Temple and Schur bounds for Cu₂Cr₂ as a butterfly

Sites 1, 2 are Cu²⁺ (s = 1/2); sites 3, 4 are Cr³⁺ (s = 3/2). H = Σ J Sᵢ·Sⱼ over 5 bonds (model values, cm⁻¹):
J = 12 on 2–3
J = 10 on 2–4
J = −10 on 1–2
J = 9 on 1–3, 1–4
Bound E(S), the lowest energy of total spin S, and find the ground state's spin.

Bounds are rounded outwards (lower ones down, upper ones up), and the terms of Schur's sum are rounded up. Errors and differences come from the printed numbers.

With S(…) summing spins, H is H₀ = −10 S₁·S₂ + 9 S(1,2)·S(3,4) plus V = 3 S₂·S₃ + S₂·S₄. If S(1,2) and S(3,4) have spins a and b, H₀ has Kambe's levels ε = −9.5 a(a+1) − 4.5 b(b+1) + 4.5 S(S+1) + 7.5. Piece by piece,
  S₂·S(3,4) ≥ −(1/2)×(3 + 1) = −2
  2 S₂·S₃ ≥ −2×(1/2)×(3/2 + 1) = −2.5
Pairs in several pieces get their full J: 2 + 1 = 3 on 2–3. So V ≥ −2 − 2.5 = −4.5.

By Weyl, a sector's nth level is at least its nth ε − 4.5; ρ is this bound for n = 2. Its first Kambe state has ⟨H⟩ = η ≥ E, where each bond of V adds J × projection factors × the dot product of the groups it joins. V's squared elements w to other states follow from 6j symbols, and only nonzero ones are listed. Temple gives E ≥ η − Σw/(ρ − η) if η < ρ. The Schur complement gives E ≥ L if L < ρ and Σ w/(ε − 4.5 − L) ≤ η − L.

S = 2, 4 multiplets: (a, b) = (1, 3) at ε = −38.5, (1, 2) at −11.5, (1, 1) at 6.5, (0, 2) at 7.5.
  η = −38.5 + 3×(1/2)×(1/2)×(−4) + 1×(1/2)×(1/2)×(−4) = −42.5, and ρ = −16.
  To (1, 2) at −11.5: w = (3 − 1)²×7/40 = 0.7
  To (0, 2) at 7.5: w = (3 − 1)²×21/80 = 1.05
  Temple: E ≥ −42.5 − 1.75/26.5 ≥ −42.5661.
  Schur: L = −42.5495 works, as 0.7/26.5495 + 1.05/45.5495 ≤ 0.02637 + 0.02306 = 0.04943 ≤ 0.0495.

S = 1, 4 multiplets: (a, b) = (1, 2) at ε = −29.5, (1, 1) at −11.5, (1, 0) at −2.5, (0, 1) at 7.5.
  η = −29.5 + 3×(1/2)×(1/2)×(−3) + 1×(1/2)×(1/2)×(−3) = −32.5, and ρ = −16.
  To (1, 1) at −11.5: w = (3 − 1)²×1/4 = 1
  To (0, 1) at 7.5: w = (3 − 1)²×1/2 = 2
  Temple: E ≥ −32.5 − 3/16.5 ≥ −32.6819.
  Schur: L = −32.6164 works, as 1/16.6164 + 2/35.6164 ≤ 0.06019 + 0.05616 = 0.11635 ≤ 0.1164.

Diagonalization certifies −42.54167 ≤ E(2) ≤ −42.54166. Errors from that upper end, relative to η − E ≈ −42.5 + 42.54166 = 0.04166, with Schur and Ritz keeping the lowest Kambe states exactly:
  Weyl: ≥ −43 (1100%)
  Temple: ≥ −42.5661 (59%)
  1 state: ≥ −42.5495 (19%), ≤ −42.5 (100%)
  2 states: ≥ −42.5436 (4.7%), ≤ −42.5233 (44%)
  3 states: ≥ −42.5435 (4.4%), ≤ −42.5233 (44%)
Second-order perturbation theory, −42.5 − 0.7/27 − 1.05/46 ≈ −42.5488, is too low by 17% of η − E.

For other spins Weyl gives E(0) ≥ −25 from (1, 1), E(3) ≥ −16 from (1, 3), E(4) ≥ 20 from (1, 3). So S = 2 is lowest, by between −32.6164 + 42.54166 = 9.92526 and −32.5 + 42.54167 = 10.04167 cm⁻¹.